Handy–Bessis bounds for the double well x¹² + x⁴ − 4x²

A particle on the whole line has H = p² + V, with V = x¹² + x⁴ − 4x² and ħ = 2m = 1. V has local minima of −2.30 at x ≈ ±0.910; a local maximum of 0 at x = 0. Bound the lowest level, E₀.

Bounds, including derived ones, are rounded outwards (lower ones down, upper ones up). Widths come from the printed numbers.

The lowest state has no node, so μₜ = ∫xᵗψ dx are the moments of a positive measure. For a test function h, (H − E)h = R with
  R = −h″ + (x¹² + x⁴ − 4x² − E)h.
At E = E₀, ∫Rψ dx = 0. Taking h = xᵗ for even t gives
  μₜ₊₁₂ + μₜ₊₄ − 4μₜ₊₂ − Eμₜ − t(t − 1)μₜ₋₂ = 0
With μ₀ = 1, in terms of E, μ₂, μ₄, μ₆, μ₈ and μ₁₀,
  μ₁₂ = E + 4μ₂ − μ₄
  μ₁₄ = 2 + Eμ₂ + 4μ₄ − μ₆
  μ₁₆ = 12μ₂ + Eμ₄ + 4μ₆ − μ₈
  μ₁₈ = 30μ₄ + Eμ₆ + 4μ₈ − μ₁₀
  μ₂₀ = −E − 4μ₂ + μ₄ + 56μ₆ + Eμ₈ + 4μ₁₀

Their Hankel matrix must be positive. For instance,
  μ₈μ₁₂ − μ₁₀² = Eμ₈ − μ₁₀² + 4μ₂μ₈ − μ₄μ₈ ≥ 0
  μ₁₀μ₁₄ − μ₁₂² = −E² + 2μ₁₀ − 8Eμ₂ + 2Eμ₄ + Eμ₁₀μ₂ + 4μ₁₀μ₄ − μ₁₀μ₆ − 16μ₂² + 8μ₂μ₄ − μ₄² ≥ 0
Where that fails, some h has R > 0, which the integral above forbids at E₀. At E = 0.2,
  h = x⁶ − 3.3x⁴ − x² + 8.1
  h″ = 30x⁴ − 39.6x² − 2
  R = x¹⁸ − 3.3x¹⁶ − x¹⁴ + 8.1x¹² + x¹⁰ − 7.3x⁸ + 12x⁶ − 17.24x⁴ + 7.4x² + 0.38
R is positive, with minimum 0.24 at x ≈ ±0.894. As h > 0 too, the local energy E + R/h exceeds E, and E₀ > 0.2 (Barta).
At E = 2,
  h = x⁶ − 20x⁴ + 120x² − 130
  h″ = 30x⁴ − 240x² + 240
  R = x¹⁸ − 20x¹⁶ + 120x¹⁴ − 130x¹² + x¹⁰ − 24x⁸ + 198x⁶ − 600x⁴ + 520x² + 20
R is positive, with minimum 20 at x = 0. Here h changes sign at x ≈ ±1.17. Kept only where h < 0, so that hR < 0, the test function is a trial state of energy below E, so E₀ < 2.
The table has the best bounds found as more moments are used, each with an exactly checked h. Diagonalization guides the search for E. The interval's width is relative to the first excitation energy, E₁ − E₀ ≈ 3.15.

moments up to | largest parity block | E₀ | width | seconds
x¹² | 4 | ≥ −2.4 | — | 0.03
x¹⁴ | 4 | ≥ −2.4 | — | 0.04
x¹⁶ | 5 | ≥ −1.8 | — | 0.04
x²⁰ | 6 | [0.32, 0.74] | 0.13 | 0.05
x²⁴ | 7 | [0.37, 0.488] | 0.037 | 0.07
x²⁸ | 8 | [0.452, 0.482] | 0.0095 | 0.08
x³² | 9 | [0.453, 0.4600] | 0.0022 | 0.08
x⁴⁰ | 11 | [0.45865, 0.458899] | 7.9×10⁻⁵ | 0.2

Any positive factor may multiply both the measure and the test function, which changes the recursion. With moments up to x²⁰, and factors scaled to the diagonalized state's size:

factor | E₀ | width
exp(−0.3x²) | [0.36, 0.87] | 0.16
exp(−x²) | [0.14, 0.83] | 0.22
exp(−2x²) | [−0.2, 0.62] | 0.26
exp(−0.3x⁴) | [0.32, 0.60] | 0.089
exp(−0.6x⁴) | [0.30, 0.492] | 0.061
exp(−1.6x⁴) | [−29.1, 1.2] | 9.6

With the factor exp(−0.6x⁴),
  R = −h″ + 4.8x³h′ + (x¹² − 5.76x⁶ + x⁴ + 3.2x² − E)h
  μₜ₊₁₂ − 5.76μₜ₊₆ + μₜ₊₄ + 1.6(3t + 2)μₜ₊₂ − Eμₜ − t(t − 1)μₜ₋₂ = 0
At E = 0.37,
  h = x¹⁰ − 5x⁸ + 2x⁶ + 13x⁴ − 10.4x² + 54
  h′ = 10x⁹ − 40x⁷ + 12x⁵ + 52x³ − 20.8x
  h″ = 90x⁸ − 280x⁶ + 60x⁴ + 156x² − 20.8
  R = x²² − 5x²⁰ + 2x¹⁸ + 7.24x¹⁶ + 19.4x¹⁴ + 88.68x¹² − 281.25x¹⁰ + 48.754x⁸ + 249.02x⁶ − 143.93x⁴ + 20.648x² + 0.82
R is positive, with minimum 0.51 at x ≈ ±0.578. Also h > 0, so E₀ > 0.37.
At E = 0.5,
  h = x⁸ − 4.3x⁴ + 4.2x² − 18
  h′ = 8x⁷ − 17.2x³ + 8.4x
  h″ = 56x⁶ − 51.6x² + 8.4
  R = x²⁰ − 4.3x¹⁶ − 1.56x¹⁴ − 17x¹² + 66.368x¹⁰ − 28.992x⁸ − 44.44x⁶ + 37.91x⁴ − 8.1x² + 0.6
R is positive, with minimum 0.069 at x ≈ ±0.869. Here h changes sign at x ≈ ±1.55, so E₀ < 0.5.

moments up to | E₀ with this factor | width | seconds
x¹² | ≥ −2.1 | — | 0.03
x¹⁴ | [−0.3, 1.4] | 0.54 | 0.03
x¹⁶ | [0.19, 1.4] | 0.38 | 0.03
x²⁰ | [0.30, 0.492] | 0.061 | 0.04
x²⁴ | [0.447, 0.486] | 0.012 | 0.05
x²⁸ | [0.4565, 0.4627] | 0.0020 | 0.08
x³² | [0.4579, 0.45914] | 3.9×10⁻⁴ | 0.1
x⁴⁰ | [0.458830, 0.458864] | 1.1×10⁻⁵ | 0.2

Perturbation theory about the oscillator 16x², whose lowest state is exp(−2x²), multiplies that state by 1 + h₁ + h₂ + …, with
  h₁ = (9490155x² − 453660x⁴ − 221760x⁶ − 190080x⁸ − 135168x¹⁰ − 81920x¹²)/7864320
Its partial sums, of the terms as rounded, compare with the best bounds on E₀ as follows.

order | energy term | sum | (sum − nearer bound)/(E₁ − E₀)
0 and 1 | ≈ 1.587 | 1.587 | 0.36
2 | ≈ −0.687 | 0.900 | 0.14
3 | ≈ 2.455 | 3.355 | 0.92
4 | ≈ −539.421 | −536.066 | −170

Let E* be the lowest level for odd states. With test functions x exp(−0.6x⁴) h,
  R = −h″ + (4.8x³ − 2x⁻¹)h′ + (x¹² − 5.76x⁶ + x⁴ + 8x² − E)h
  μₜ₊₁₂ − 5.76μₜ₊₆ + μₜ₊₄ + 1.6(3t + 5)μₜ₊₂ − Eμₜ − t(t + 1)μₜ₋₂ = 0
  μ₁₂ = E − 8μ₂ − μ₄ + 5.76μ₆
  μ₁₄ = 6 + Eμ₂ − 17.6μ₄ − μ₆ + 5.76μ₈
  μ₁₆ = 20μ₂ + Eμ₄ − 27.2μ₆ − μ₈ + 5.76μ₁₀
At E = 3.3,
  h = x⁸ − 8x⁶ + 20x⁴ − 23x² + 40
  h′ = 8x⁷ − 48x⁵ + 80x³ − 46x
  h″ = 56x⁶ − 240x⁴ + 240x² − 46
  R = x²⁰ − 8x¹⁸ + 20x¹⁶ − 28.76x¹⁴ + 87.08x¹² − 76.8x¹⁰ − 145.22x⁸ + 245x⁶ − 94.8x⁴ − 4.1x² + 6
R is positive, with minimum 0.55 at x ≈ ±0.679. Also h > 0, so E* > 3.3.
At E = 3.7,
  h = x⁶ − 2.86x⁴ + 3.8x² − 6.4
  h′ = 6x⁵ − 11.44x³ + 7.6x
  h″ = 30x⁴ − 34.32x² + 7.6
  R = x¹⁸ − 2.86x¹⁶ + 3.8x¹⁴ − 12.16x¹² + 17.4736x¹⁰ + 12.052x⁸ − 40.828x⁶ + 29.062x⁴ − 8.06x² + 0.88
R is positive, with minimum 0.049 at x ≈ ±0.875. Here h changes sign at x ≈ ±1.55, so E* < 3.7.
Moments up to x⁴⁰ put E* in [3.60558, 3.605643], and E* − E₀ in [3.146716, 3.146813].